Two qubits with Heisenberg exchange, and two modes with transverse and longitudinal coupling

With Pauli matrices X, Y, Z and untruncated oscillators a and b, in units of a's quantum,
H = 1.5Z₁ + 3Z₂ − 0.5(X₁X₂ + Y₁Y₂ + Z₁Z₂) + a†a + b†b + 0.5X₁(a + a†) + 0.4Z₂(b + b†).
Bound the ground energy E from below, by sums of squares and by constraints on the ground state's moments.

Bounds are rounded outwards (lower ones down, upper ones up). Gaps and percentages come from the printed numbers, unless stated otherwise.

H is real and commutes with Z₁Z₂(−1)^(a†a). A Ritz state with up to 8 quanta gives E ≤ −5.21343076, which is S ≈ 0.213 below the uncoupled level at −5.000. Dropping the squares A†A with A = 0.5X₁ + a and A†A with A = 0.4Z₂ + b leaves −0.41 + 1.5Z₁ + 3Z₂ − 0.5(X₁X₂ + Y₁Y₂ + Z₁Z₂), so E ≥ −5.4100, a gap of 0.92 S.

Any other squares A†A may be dropped too, if what remains acts on the qubits alone. Letting A combine a, a†, b, b† and qubit operators of the same symmetry gives −5.2146, closing 99% of that gap. Further terms in A, the best pair first, with the runners-up in brackets:
Z₁Z₂a and Z₁Z₂a†: −5.21356, 99.9% closed (in their place, the pair with Z₁a would reach about −5.21357 and that with Y₁Y₂a −5.21431).

Pruned and rounded, such a certificate is H = R + Σ Qᵢⱼvᵢ†vⱼ, with Q positive semidefinite and given by its lower triangle:
v = (X₁, iY₁, a, a†),
Q = [1.001; −0.964, 0.942; 0.303, −0.196, 0.956; 0.197, −0.196, 0, 0.044].
v = (Z₂, X₁X₂, iX₁Y₂, iY₁X₂, Y₁Y₂, b),
Q = [0.161; 0, 0.162; 0, −0.161, 0.162; 0, −0.161, 0.161, 0.162; 0, −0.161, 0.161, 0.161, 0.162; 0.4, 0, 0, 0, 0, 1].
Expanding reproduces H's terms with oscillators, here up to adjoints:
X₁a: 0.303 + 0.197 = 0.5
Z₂b: 0.4
a†a: 0.956 + 0.044 = 1
b†b: 1
iY₁a: 0.196 − 0.196 = 0
What remains is R = −2.796 − 1.072Z₁ + 2.356Z₂ − 0.5(X₁X₂ + Y₁Y₂) − 1.144Z₁Z₂, whose lowest eigenvalue gives E ≥ −5.224. This short version closes 95% of the first gap.

Allowing every A that is linear in the oscillators is the same as minimizing ⟨H⟩ over moments of degree 2 with all ⟨A†A⟩ ≥ 0, and gives −5.213463. An eigenstate also has ⟨[H, O]⟩ = 0, which that optimum violates. Of the most violated cases, these four gain most, with shares from unrounded bounds:
[H, Z₁X₂a] = −0.5iY₁X₂ + i(Y₁a − Y₂a) − Z₁X₂a + 6iZ₁Y₂a − i(Y₁X₂a² + Y₁X₂a†a) + 0.8i(Z₁Y₂ab + Z₁Y₂b†a) has the mean −0.0014. Imposed alone, it closes under 1% of what is left.
[H, X₂a] = −0.5X₁X₂ − X₂a + 6iY₂a + i(Y₁Z₂a − Z₁Y₂a) + 0.8i(Y₂ab + Y₂b†a) has the mean −0.0013. Imposed alone, it closes under 1% of what is left.
[H, iY₂a] = −0.5iX₁Y₂ + 6X₂a − iY₂a + X₁Z₂a − Z₁X₂a + 0.8(X₂ab + X₂b†a) has the mean 0.0014. Imposed alone, it closes under 1% of what is left.
[H, iZ₁Y₂a] = 0.5Y₁Y₂ + X₁a − X₂a + 6Z₁X₂a − iZ₁Y₂a + Y₁Y₂a² + Y₁Y₂a†a + 0.8(Z₁X₂ab + Z₁X₂b†a) has the mean 0.0013. Imposed alone, it closes under 1% of what is left.
A ground state has ⟨O†[H, O]⟩ ≥ 0 as well, since O cannot lower its energy. The cases that limit the fourth moments are
O = a²: ⟨X₁a†²a + 2a†²a²⟩ ≤ 0.
O = ab: ⟨0.4Z₂a†b†a + 0.5X₁a†b†b + 2a†b†ab⟩ ≤ 0.
O = b²: ⟨0.8Z₂b†²b + 2b†²b²⟩ ≤ 0.

In the table O runs over the products whose commutator fits the degree, and ⟨Oᵢ†[H, Oⱼ]⟩ is a positive matrix.
constraints | moments | lower bound | gap/S | time
degree 2: squares | 65 | −5.213463 | 1.5e-4 | 20 ms
and [H, O] | 65 | −5.2134367 | 2.8e-5 | 20 ms
and O†[H, O] | 65 | −5.2134348 | 1.9e-5 | 60 ms
degree 4: squares alone | 291 | −5.213463 | 1.5e-4 | 0.2 s
and O†[H, O] for O = a², ab, b² | 291 | −5.21343079 | 1.4e-7 | 0.2 s
and [H, O] | 291 | −5.21343078* | 9.4e-8 | 0.3 s
and O†[H, O] | 291 | −5.21343077* | 4.7e-8 | 0.7 s
*Proved, but the solver was too inaccurate to tell whether these constraints give more.
Squares of degree 4 alone gain nothing, as their quartic terms cannot cancel. The solver's residuals are bounded with the ground state's ‖aᵏψ‖ ≤ 0.5ᵏ and ‖bᵏψ‖ ≤ 0.4ᵏ, which follow from taking those powers for O. Maximizing ⟨H⟩ under the last row's constraints gives E ≤ −5.2134307 with no trial state.

With ⟨H⟩ held below the Ritz bound, the sixth row encloses these moments of the equal mixture of ground states:
moment | first row's optimum (uncertified) | proved
⟨Z₁⟩ | −0.977 | [−0.9775, −0.9774]
⟨Z₂⟩ | −1.000 | [−0.9997, −0.9996]
⟨X₁X₂⟩ | 0.004 | [0.0039, 0.0040]
⟨Y₁Y₂⟩ | 0.001 | [0.0012, 0.0013]
⟨Z₁Z₂⟩ | 0.977 | [0.9770, 0.9771]
⟨X₁a⟩ | −0.112 | [−0.1117, −0.1116]
⟨Z₂b⟩ | −0.400 | [−0.3998, −0.3997]
⟨a²⟩ | 0.056 | [0.0558, 0.0559]
⟨a†a⟩ | 0.015 | [0.0145, 0.0146]